Heat-bath dynamics of sequences of 4 letters with forbidden neighbours

Each site of an infinite chain holds one of a, b, c, d. There may be no string bb, cb, cc, cd, da or dd. All allowed configurations have equal weight. At rate 1 each site is redrawn given all the others. Bound the generator's gap Δ in equilibrium.

All bounds are rounded outwards (lower ones down, upper ones up). The percentage width comes from the printed bounds, as does the percentage after “at least”, which is rounded down.

Minus the generator is H = Σhᵢ, with projectors hᵢ = 1 − (conditional average over site i). In each context, with a dot for that site, the odds of a:b:c:d are
1:1:1:0 in a·a
1:0:0:1 in a·b b·b b·c
1:1:0:1 in a·c
1:1:0:0 in a·d
1:0:1:0 in b·a
0:1:1:0 in d·a
Elsewhere its value is forced.
The moves connect all fillings of 3 or more sites, so only constants are invariant.

H² is H plus anticommutators, and only nearby ones can be negative. They obey {hᵢ,hⱼ} ≥ −c(hᵢ + hⱼ), with c the largest canonical correlation below 1 between the two sites, given the rest. The leading cases, one for each nonzero value:
context | joint weights | c²
a··a | [[1,1,1,0], [1,0,1,0], [1,0,0,0], [0,1,1,0]] | 36x² − 17x + 1 = 0, x = (17 + √145)/72
a··b | [[1,0,0,1], [1,0,0,1], [1,0,0,0], [0,0,0,0]] | 1/6
a··c | [[1,1,0,1], [1,0,0,1], [1,0,0,0], [0,1,0,0]] | 36x² − 25x + 3 = 0, x = (25 + √193)/72
a··d | [[1,1,0,0], [1,0,0,0], [1,0,0,0], [0,1,0,0]] | 7/12
b··a | [[1,1,1,0], [0,0,0,0], [1,0,0,0], [0,1,1,0]] | 1/2
b··b | [[1,0,0,1], [0,0,0,0], [1,0,0,0], [0,0,0,0]] | 1²/(2·1·2·1) = 1/4
So c ≤ 0.764: H² ≥ (1 − 2c)H has coefficient −0.528 and fails.

The transfer matrix on a, b, c, d is [[1,1,1,1], [1,0,1,1], [1,0,0,0], [0,1,1,0]]. From (x + 1)(x³ − 2x² − x − 1) = 0 its top eigenvalue is 2.547, with left vector (1, 0.6465, 0.9003, 0.6465) and right (1, 0.7181, 0.3926, 0.4361). Unrounded, these give P(aa) = 0.187, P(ab) = 0.134, P(ac) = 0.0734, P(ad) = 0.0816, P(ba) = 0.121, P(bc) = 0.0475, P(bd) = 0.0527, P(ca) = 0.168, P(db) = 0.0868, P(dc) = 0.0475, which add up to 1 before rounding.

Upper bounds. A test function Σₓe^(ikx)uₓ gives Δ ≤ f/S, its Dirichlet form over its variance, per site. Below, [w] is 1 where the string w occurs and 0 elsewhere. For u = [b] − [d] at k = π, f sums probability × rate × |change|² over one direction of each move that contributes: a(b→a)a 0.0734 × 1/3 × 1; a(b→a)c 0.0288 × 1/3 × 1; a(b→a)d 0.0320 × 1/2 × 1; a(c→b) 0.0734 × 1/3 × 1; a(d→a)b 0.0527 × 1/2 × 1; a(d→a)c 0.0288 × 1/3 × 1; a(d→b)c 0.0288 × 1/3 × 4; b(d→a) 0.0527 × 1/2 × 1; d(c→b) 0.0475 × 1/2 × 1. S is the Fourier sum of the covariances at all distances, and both come from unrounded values. The best few distinct bounds from each length of string, with k the best multiple of π/2 or π/3 for each u:
u | mean | covariance at distance 0, 1, … | k | S | f | Δ ≤
[b] | 0.221 | 0.172, −0.0489, 0.0193 | π | 0.338 | 0.108 | 0.320
[a] − [b] | 0.255 | 0.632, −0.133, 0.0229 | π | 0.984 | 0.369 | 0.375
[b] − [d] | 0.0868 | 0.348, −0.147, 0.0606 | π | 0.841 | 0.199 | 0.237
[c] − [d] | 0.0341 | 0.301, −0.0486, −0.00197 | π | 0.3960 | 0.1684 | 0.426
[bd] | 0.0527 | 0.0499, −0.00278, 0.00535 | π | 0.0748 | 0.0424 | 0.567
[ca] | 0.168 | 0.140, −0.0283, −0.00239 | π | 0.187 | 0.0964 | 0.516
Optimizing u on 2, 3, 4, 5 sites (6, 15, 39, 99 parameters, 0.06 s) gives Δ ≤ 0.174, 0.1570, 0.15618, 0.15609 at k = π.

Lower bounds. Let εₘ be the least nonzero level of m consecutive terms with the worst fixed boundary. Terms more than 1 apart commute, so their products are ≥ 0, and ‖h‖ ≤ 1. Squaring the block and adding its translates, as Knabe did, then gives Δ ≥ (mεₘ − 1)/(m − 1). Gosset and Mozgunov's weights j(m + 1 − j) on the terms give (28/27)(ε₆ − 3/28) at m = 6. A semidefinite program also finds a γ for which H² − γH splits into positive m-term pieces and positive distant products, so Δ ≥ γ.
m | largest matrix | εₘ ≥ | that boundary | Knabe | Gosset–Mozgunov | unknowns in the program | γ | seconds
2 | 8 | 0.2362 | a…d | none | none | 12 | fails (≈ −0.20) | 0.02
3 | 20 | 0.1614 | b…d | none | none | 121 | 0.124 | 0.08
4 | 51 | 0.1755 | a…d | none | none | 907 | 0.1528 | 0.5
5 | 130 | 0.1720 | b…d | none | 0.0318 | 6205 | 0.15560 | 32
6 | 331 | 0.1690 | a…d | 0.0028 | 0.0641 | – | not run | 0.2

So 0.15560 ≤ Δ ≤ 0.15609, a width of 0.31% of the upper bound. The level ε₆ exceeds Δ by at least 8.2%.